The vorticity at which a superconducting disc nucleates in a uniform field

The linearized Ginzburg–Landau operator H = (−i∇ − A)² − 6r² acts on the continuum disc r < 1, with ∂ψ/∂r = −2ψ at r = 1. The field is B = 8, plus a line of 0.25 flux quanta at the centre, where ψ vanishes, so A_φ = 0.25/r + 4r. Which angular factor e^(imφ) has the lowest level E, and what is E?

Bounds are rounded outwards (lower ones down, upper ones up). Gaps come from the printed numbers.

The enclosed flux is Φ = 0.25 + 4r² quanta, and sector m has the potential (m − Φ)²/r² − 6r². Since 0.25 ≤ Φ ≤ 4.25, any m < 0 or m > 5 has a higher potential everywhere than the nearer of those two, and can't be lowest. Put x = r² and write the radial function as r^|m − 0.25| f(x). For f > 0 obeying the boundary conditions, a sector's lowest level lies within the range of Hf/f (Barta). When its numerator and denominator are expanded in x^j(1 − x)^(n − j), with n the larger degree, Hf/f is a weighted mean of the ratios of their coefficients. Numerical solutions suggest separating the sectors at 4.6.

m = 2: Hf = −4x f″ − 11f′ − (14 − 10x)f, with f′(1) = −(15/8)f(1).
  f = 92 − 154x + 124x² − 63x³ + 20x⁴ − 3x⁵, f′ = −154 + 248x − 189x² + 80x³ − 15x⁴,
  Hf/f = (406 − 644x + 315x² + 282x³ − 505x⁴ + 242x⁵ − 30x⁶)/(92 − 154x + 124x² − 63x³ + 20x⁴ − 3x⁵).
The ratios are 406/92 ≈ 4.41, 1792/398 ≈ 4.50, 3185/734 ≈ 4.34, 3222/733 ≈ 4.40, 1881/415 ≈ 4.53, 554/126 ≈ 4.40, 66/16 ≈ 4.13, all below 4.6.

m = 0: Hf = −4x f″ − 5f′ + (2 + 10x)f, with f′(1) = −(9/8)f(1).
  f = 17 − 9x, f′ = −9,
  Hf/f = (79 + 152x − 90x²)/(17 − 9x).
The ratios are 79/17 ≈ 4.65, 310/25 ≈ 12.40, 141/8 ≈ 17.63, all above 4.6.

m = 1: Hf = −4x f″ − 7f′ − (6 − 10x)f, with f′(1) = −(11/8)f(1).
  f = 70 − 107x + 83x² − 41x³ + 13x⁴ − 2x⁵, f′ = −107 + 166x − 123x² + 52x³ − 10x⁴,
  Hf/f = (329 − 484x + 277x² + 88x³ − 258x⁴ + 142x⁵ − 20x⁶)/(70 − 107x + 83x² − 41x³ + 13x⁴ − 2x⁵).
The ratios are 329/70 ≈ 4.70, 1490/313 ≈ 4.76, 2792/598 ≈ 4.67, 2936/621 ≈ 4.73, 1763/368 ≈ 4.79, 552/118 ≈ 4.68, 74/16 ≈ 4.63, all above 4.6.

m = 3: Hf = −4x f″ − 15f′ − (22 − 10x)f, with f′(1) = −(19/8)f(1).
  f = 61 − 109x + 84x² − 34x³ + 6x⁴, f′ = −109 + 168x − 102x² + 24x³,
  Hf/f = (293 − 184x − 592x² + 940x³ − 472x⁴ + 60x⁵)/(61 − 109x + 84x² − 34x³ + 6x⁴).
The ratios are 293/61 ≈ 4.80, 1281/196 ≈ 6.54, 1602/258 ≈ 6.21, 990/174 ≈ 5.69, 361/59 ≈ 6.12, 45/8 ≈ 5.63, all above 4.6.

m = 4: Hf = −4x f″ − 19f′ − (30 − 10x)f, with f′(1) = −(23/8)f(1).
  f = 76 − 140x + 105x² − 39x³ + 6x⁴, f′ = −140 + 210x − 117x² + 24x³,
  Hf/f = (380 + 130x − 1391x² + 1476x³ − 570x⁴ + 60x⁵)/(76 − 140x + 105x² − 39x³ + 6x⁴).
The ratios are 380/76 ≈ 5.00, 2030/240 ≈ 8.46, 2929/305 ≈ 9.60, 1883/196 ≈ 9.61, 629/63 ≈ 9.98, 85/8 ≈ 10.63, all above 4.6.

m = 5: Hf = −4x f″ − 23f′ − (38 − 10x)f, with f′(1) = −(27/8)f(1).
  f = 97 − 180x + 120x² − 29x³, f′ = −180 + 240x − 87x²,
  Hf/f = (454 + 1330x − 3663x² + 2302x³ − 290x⁴)/(97 − 180x + 120x² − 29x³).
The ratios are 454/97 ≈ 4.68, 3146/208 ≈ 15.13, 3051/162 ≈ 18.83, 782/59 ≈ 13.25, 133/8 ≈ 16.63, all above 4.6.

So the ground state has m = 2. Polynomials fitted to flatten Hf/f about the numerical energies, checked exactly, for it and for m = 1, which lies about 0.318 higher:
degree | E ≥ | E ≤ | m = 1 level ≥ | ≤ | E's gap/splitting | seconds
3 | 3.5 | 5.1 | 4.11 | 5.11 | 5.0 | 0.01
4 | 4.29 | 4.49 | 4.65 | 4.77 | 0.63 | 0.02
6 | 4.3952 | 4.3966 | 4.71380 | 4.71467 | 0.0044 | 0.02
8 | 4.3959282 | 4.3959331 | 4.7142344 | 4.7142375 | 1.5e-5 | 0.03
11 | 4.39593067248 | 4.39593067289 | 4.71423597440 | 4.71423597466 | 1.3e-9 | 0.04

The candidate sectors' lowest levels are about 9.448 (m = 0), 4.714 (m = 1), 4.396 (m = 2), 5.929 (m = 3), 9.476 (m = 4) and 15.097 (m = 5).

The lowest sector as B is scaled, with the flux line fixed:
factor | m | lower | upper
0.3 | 1 | 1.9131 | 1.9132
0.55 | 1 | 2.1525 | 2.1526
0.85 | 1 | 3.6048 | 3.6049
1 | 2 | 4.3959 | 4.3960
1.1 | 2 | 4.8437 | 4.8438